Bounds on the magnetization curve of the spin-1/2 Heisenberg antiferromagnet on a modulated body-centred cubic lattice, J = (1, 1/3, 1/2, 1/3)

Spins 1/2 sit on an infinite body-centred cubic lattice with a periodic pattern of couplings. Its 3D cell has four sites (A1 to A4), and A2(−1,0,0) is A2 shifted by (−1,0,0) cells. Each cell's 16 bonds form four symmetry classes:
class 1, J₁ = 1: A1–A2, A1–A3, A2–A4, A3–A4 (making squares)
class 2, J₂ = 1/3: A1–A2(−1,0,0), A1–A3(−1,0,0), A2–A4(1,0,0), A3–A4(1,0,0) (making squares)
class 3, J₃ = 1/2: A1–A2(−1,0,−1), A1–A3(−1,−1,0), A2–A4(1,−1,0), A3–A4(1,0,−1) (making squares)
class 4, J₄ = 1/3: A1–A2(0,0,−1), A1–A3(0,−1,0), A2–A4(0,−1,0), A3–A4(0,0,−1) (making squares)
H = Σ J Sᵢ·Sⱼ − h Σ Sᶻᵢ counts each bond once, with ħ = 1. Bound the ground-state energy per site e at every h ≥ 0, and the field h* at which all spins become polarized.

Decimal bounds and ranges are rounded outwards (lower ends down, upper ends up). Gaps and the trial energy's size come from the rounded bounds.

Let c₁, c₂, c₃, c₄ be the mean of ⟨S·S⟩ over each class, and m that of ⟨Sᶻ⟩. Then e = c₁ + (1/3)c₂ + (1/2)c₃ + (1/3)c₄ − hm. A piece with total spin T has Tᶻ ≤ T, so any rising line under its levels, plotted against T, is an operator inequality in Tᶻ. Averaged over the piece's symmetry copies, it holds for these means in any state. S₁, S₂, … are a piece's spins as listed, and a sum of spins shares its letter with its quantum number.

The bond A1–A2 has levels −3/4, 1/4 at T = 0, 1, so c₁ ≥ max[−3/4, 2m − 3/4].
The bond A1–A2(−1,0,0) likewise gives c₂ ≥ max[−3/4, 2m − 3/4].
The bond A1–A2(−1,0,−1) likewise gives c₃ ≥ max[−3/4, 2m − 3/4].
The bond A1–A2(0,0,−1) likewise gives c₄ ≥ max[−3/4, 2m − 3/4].
(a) On the eight-arm star {A1, A2, A3, A2(−1,0,0), A2(0,0,−1), A3(−1,0,0), A3(0,−1,0), A2(−1,0,−1), A3(−1,−1,0)}, K = S₂+…+S₉ and T = S₁+K give S₁·K = (1/2)T(T+1) − (1/2)K(K+1) − 3/8. Its lowest level for each T is −1, −3/2, −2, −5/2, 2 at T = 1/2, 3/2, 5/2, 7/2, 9/2, and Tᶻ averages to 9m. So
  2c₁ + 2c₂ + 2c₃ + 2c₄ ≥ max[−5/2, (81/2)m − 73/4].
(b) On the square {A1, A4, A2, A3} (opposite corners first), K = S₁+S₂, L = S₃+S₄ and T = K+L give K·L = (1/2)T(T+1) − (1/2)L(L+1) − (1/2)K(K+1). Its lowest level for each T is −2, −1, 1 at T = 0, 1, 2, and Tᶻ averages to 4m. So
  4c₁ ≥ max[−2, 4m − 2, 8m − 3].

Minimizing e under these, with c₁ ≤ 1/4, c₂ ≤ 1/4, c₃ ≤ 1/4, c₄ ≤ 1/4 and |m| ≤ 1/2, gives a broken line:
h | optimal c₁, c₂, c₃, c₄ | optimal m | e ≥
0 to 1 | −1/2, 1/4, −3/4, −1/4 | 0 | −7/8
1 to 10/3 | −2/7, −9/28, −9/28, −9/28 | 3/14 | −37/56 − (3/14)h
10/3 to 13/3 | −1/4, −1/4, −1/4, −1/4 | 1/4 | −13/24 − (1/4)h
above 13/3 | 1/4, 1/4, 1/4, 1/4 | 1/2 | 13/24 − (1/2)h
As e is concave in h, and its slope is at least −1/2, only the corners need proof, each by a positive combination of the inequalities:
  h = 0: e = (1/6)c₃ + (1/3)(c₁ + c₂ + c₃ + c₄) + (2/3)c₁ ≥ −1/8 − 5/12 − 1/3 = −7/8
  h = 1: e = (1/6)(c₃ − 2m) + (1/3)(c₁ + c₂ + c₃ + c₄) + (2/3)(c₁ − m) ≥ −1/8 − 5/12 − 1/3 = −7/8
  h = 10/3: e = (1/3)(c₂ − 2m) + (1/2)(c₃ − 2m) + (1/3)(c₄ − 2m) + (c₁ − m) ≥ −1/4 − 3/8 − 1/4 − 1/2 = −11/8
  h = 13/3: e = (c₁ − 2m) + (1/3)(c₂ − 2m) + (1/2)(c₃ − 2m) + (1/3)(c₄ − 2m) ≥ −3/4 − 1/4 − 3/8 − 1/4 = −13/8

Trial states give upper bounds. In the cone state the spins have azimuth 0° at A1, 180° at A2, 180° at A3, 0° at A4 in every cell, and one polar angle θ. So e ≤ −(13/24) sin²θ + (13/24) cos²θ − (1/2)h cos θ, which is least at cos θ = (3/13)h, up to 1.
State 1 has A1 and A4 down and the rest up: c₁ = −1/4, c₂ = −1/4, c₃ = −1/4, c₄ = −1/4 and m = 0, so e ≤ −13/24.
State 2 has all spins up: c₁ = 1/4, c₂ = 1/4, c₃ = 1/4, c₄ = 1/4 and m = 1/2, so e ≤ 13/24 − (1/2)h.

The pieces are added one at a time below. Gaps are relative to 0.541, the size of the trial energy at h = 0. The last column is what the inequalities allow once e is at most the trial energy, before that is rounded.
h | e ≥ from bonds | with (a) | with (b) | e ≤ | gap | m over its saturated value
0 | −1.625 | −1.042 | −0.875 | −0.541 (state 1) | 62% | ≤ 0.50
1 | −1.625 | −1.042 | −0.875 | −0.599 (cone) | 51% | ≤ 0.62
2 | −1.625 | −1.115 | −1.090 | −0.772 (cone) | 59% | ≤ 0.74
3 | −1.625 | −1.334 | −1.304 | −1.060 (cone) | 45% | 0.18 to 0.85
4 | −1.625 | −1.553 | −1.542 | −1.464 (cone) | 14% | 0.39 to 0.97

Above h = 13/3 the lower bound equals the polarized state's energy, so h* ≤ 13/3 < 4.334. The cone is lower than that state up to h = 13/3. So h* = 13/3 exactly.